A Landau-level droplet of nine spin-polarized fermions at L = 66 with Gaussian repulsion: bounds from smaller clusters

Nine spin-polarized fermions in the plane are restricted to one Landau level, with orbitals of angular momentum 0, 1, 2, … and total angular momentum L = 66, which leaves 3,060 states. A pair of relative angular momentum m (odd) has the energy V_m = (1/2)^m, as for a Gaussian potential in the lowest level. Bound the least interaction energy E.

Bounds are rounded outwards (lower ones down, upper ones up), the certificate's constant down, and the first term of each S(x) up. Gaps come from the printed numbers.

The energy is Σ V_m n_m, where n_m ≥ 0 is the mean number of pairs with that m, so conditions on the n_m bound it from below. The m of the 36 pairs sum to 9/2 times the part of L that isn't in the centre of mass, so Σ m n_m ≤ 9·66/2 = 297, a mean m ≤ 33/4. The optimum, on the convex hull of V_m, is n₇ = 13.5 and n₉ = 22.5, with V₇ = 1/128 and V₉ = 1/512, so E ≥ 13.5·(1/128) + 22.5·(1/512) → 0.14.

The guiding-centre structure factor at wave number √x is a mean square. Averaged over directions, that says S(x) = 4.5 exp(x/2) + Σ n_m L_m(x) ≥ 0, with Laguerre's L_m. With the first term rounded up, that optimum has S(0.4) ≈ 5.5 + 13.5·(−0.4578) + 22.5·(−0.4919) ≈ −11.7. Imposing it at 19 points up to x = 5 gives 2.10, at n₃ ≈ 16.60, n₅ ≈ 0.298, n₉ ≈ 7.44, n₁₁ ≈ 4.56, n₁₇ ≈ 3.15 and n₁₉ ≈ 3.95 (rounded afterwards). The rounded certificate is V_m ≥ 0.2732 − 0.0171 m + 0.0459 L_m(0.4) + 0.301 L_m(0.5) + 0.0452 L_m(1.2) + 0.0312 L_m(1.5) for m = 1, 3, …, 65, so E ≥ 36·0.2732 − 0.0171·297 − 0.0459·5.5 − 0.301·5.78 − 0.0452·8.2 − 0.0312·9.53 ≥ 2.09. The unrounded certificate, which isn't printed, proves the stronger 2.10.

Clusters give another bound. Let e_k(M) be the least energy of k particles with angular momentum M. Any k of the nine have the same energy per pair as the whole, and a mean internal M ≤ 66(k − 1)/8, so the lower convex hull of e_k over all M ≤ 66 bounds that energy. Only M near the mean are listed, but the hull also takes in the others, bounded by diagonalization or by the hull for k − 1.
k = 3, mean M ≤ 33/2: for M = 12 to 21, e₃ ≥ 0.0885, 0.0885, 0.0885, 0.0354, 0.0354, 0.0354, 0.0145, 0.0145, 0.0145, 0.0058. The hull rests on M = 15 and 18, so E ≥ (36/3)·[(1/2)·0.0354 + (1/2)·0.0145] ≥ 0.29.
k = 4, mean M ≤ 99/4: for M = 20 to 29, e₄ ≥ 0.3109, 0.2966, 0.1796, 0.1796, 0.1768, 0.1768, 0.0975, 0.0975, 0.0971, 0.0971. The hull rests on M = 22 and 26, so E ≥ (36/6)·[(5/16)·0.1796 + (11/16)·0.0975] ≥ 0.73.

From above, the best single configuration, in the orbitals 0, 1, 2, 8, 9, 10, 11, 12, 13, has n₁, n₃, …, n₁₅ ≈ 5.14, 6.62, 5.16, 4.59, 3.72, 2.46, 1.37, 1.22 and, from all its unrounded n_m, E ≤ 3.61. Diagonalization gives 3.68, 8.32, 5.36, 3.79, 3.16, 2.78, 2.19, 1.71 and E ≤ 3.09.
bound | largest matrix | E ≥ | gap/3.09 | time
pairs | 1 | 0.14 | 95% | –
pairs and S(x) | 1 | 2.10 | 32% | 50 ms
k = 3 | 37 | 0.29 | 91% | 10 ms
k = 4 | 249 | 0.73 | 76% | 0.1 s

For L = 63 to 68, the best of these methods, rerun at each L, put E in [2.38, 3.34], [2.28, 3.15], [2.18, 3.15], [2.10, 3.09], [2.02, 3.09], [1.96, 2.94].